Stark shift of hypoxanthine at 15 kV/cm

Treat hypoxanthine (SMILES O=c1[nH]cnc2nc[nH]c12) as a rigid rotor with principal axes a, b and c, ignoring nuclear spin. Its calculated dipole (B3LYP/def2-SVPD) is 0.68 D along the a axis and 1.36 D along the b axis. With no angular momentum about the field, a state is a function of the field's direction n = (x, y, z) in the frame (a, b, c). In GHz, with its rounded rotational constants, a coupling of 0.5034 per D·kV/cm and L = −i n×∇ on the unit sphere,

H = 2.39 L_x² + 1.55 L_y² + 0.939 L_z² − 5.1x − 10.3y.

Bound its lowest eigenvalue E, and how well 15 kV/cm orients the dipole. All claims are about this model, not about experiment.

Bounds, including derived ones and any figure marked "at least", are rounded outwards (lower ones down, upper ones up), and the field term's minimum is rounded down. Gaps and percentages come from the printed bounds.

The field term alone gives E ≥ −11.4935. To use the kinetic energy, take Barta's bound E ≥ min Hψ/ψ with ψ = exp(k·n). The linear part of this local energy is (2.489k_x − 5.1)x + (3.329k_y − 10.3)y, when k_z = 0, and the rest is −2.39(n×k)_x² − 1.55(n×k)_y² − 0.939(n×k)_z². Cancelling the linear part, with k ≈ (2.05, 3.09, 0), proves E ≥ −29.4, worse than before. The better choice k = (0.7, 1.25, 0) has

Hψ/ψ ≈ −3.3577x − 6.1388y − 1.4672x² + 1.6433xy − 0.4601y² − 4.4939z².

Add 4.494(x² + y² + z² − 1), which is zero, and complete the squares:

3.027(x + 0.2714y − 0.5547)² + 3.811(y − 0.6858)² + 0.000125z² − 7.2177.

Done in exact fractions, this gives E ≥ −7.218.

From above, k = (0.94, 1.64, 0) has |⟨n⟩| = coth 2|k| − 1/(2|k|) = 0.736532, with |k| = 1.89029, and energy (0.736532/1.89029)(1.2445·0.94² + 1.6645·1.64² − 5.1·0.94 − 10.3·1.64). Hence E ≤ −6.276.

For a convergent ladder, keep the spherical harmonics up to J, and within the rest replace the field term by its minimum, about −11.4935. That lowers H and leaves only shell J + 1 coupled; higher shells lie above 0.939(J + 2)(J + 3) − 11.4935. At J = 0 the coupled levels solve E = −5.1²/[3(−9.00 − E)] − 10.3²/[3(−8.16 − E)], the rest of shell 1 lies at −7.55, and the bound is the least of all these.

J | lower | Ritz (upper) | gap/|E| | time
0 | −13 | 0 | 205% | 4 ms
1 | −8.4 | −5.2 | 51% | 5 ms
2 | −6.48 | −6.22 | 4.1% | 5 ms
3 | −6.3383 | −6.3291 | 0.15% | 5 ms
4 | −6.33486 | −6.33464 | 0.0035% | 6 ms
5 | −6.3347962 | −6.3347934 | 4.4×10⁻⁵% | 7 ms
6 | −6.3347957 | −6.3347955 | 3.2×10⁻⁶% | 9 ms

So the exponentials miss E by 14% from below and 0.93% from above, and the ladder passes them at J = 2 and J = 3. Second-order perturbation theory, −(5.1²/2.489 + 10.3²/3.329)/3 = −14.11, is too low by at least 7.7. Harmonic libration about the field, with quanta 4.646 and 7.151, gives half their sum less 11.4935, or −5.595, too high by at least 0.73. Taken alone, the dipole along a gives [−2.2027, −2.2026] and the dipole along b gives [−5.3522, −5.3521]; their sum is too low by at least 1.2.

E is concave in the field, and its slope against the relative field is −√(5.1² + 10.3²)⟨cos⟩, for the angle between dipole and field. At 14.85 and 15.15 kV/cm it is at least −6.24982 and −6.41993, against at most −6.33479 midway. So (−6.24982 + 6.33479)/0.01 ≤ √(5.1² + 10.3²)⟨cos⟩ ≤ (−6.33479 + 6.41993)/0.01, and for hypoxanthine ⟨cos⟩ lies in [0.7392, 0.7408]. The last Ritz state has ⟨n⟩ = (0.365, 0.645, 0), uncertified, for a dipole along (0.444, 0.896, 0). The next eigenvalue of this H, 2.489 above E without a field, lies in [−1.243449, −1.243447] by the last row's matrices, which is 5.09134 to 5.09135 above it.

Gaps and ratios use the printed bounds unless stated. Intermediate decimals and uncertified values are each rounded from full precision. The comparisons with E use the table's best bounds, which are tighter than the worked exponentials'.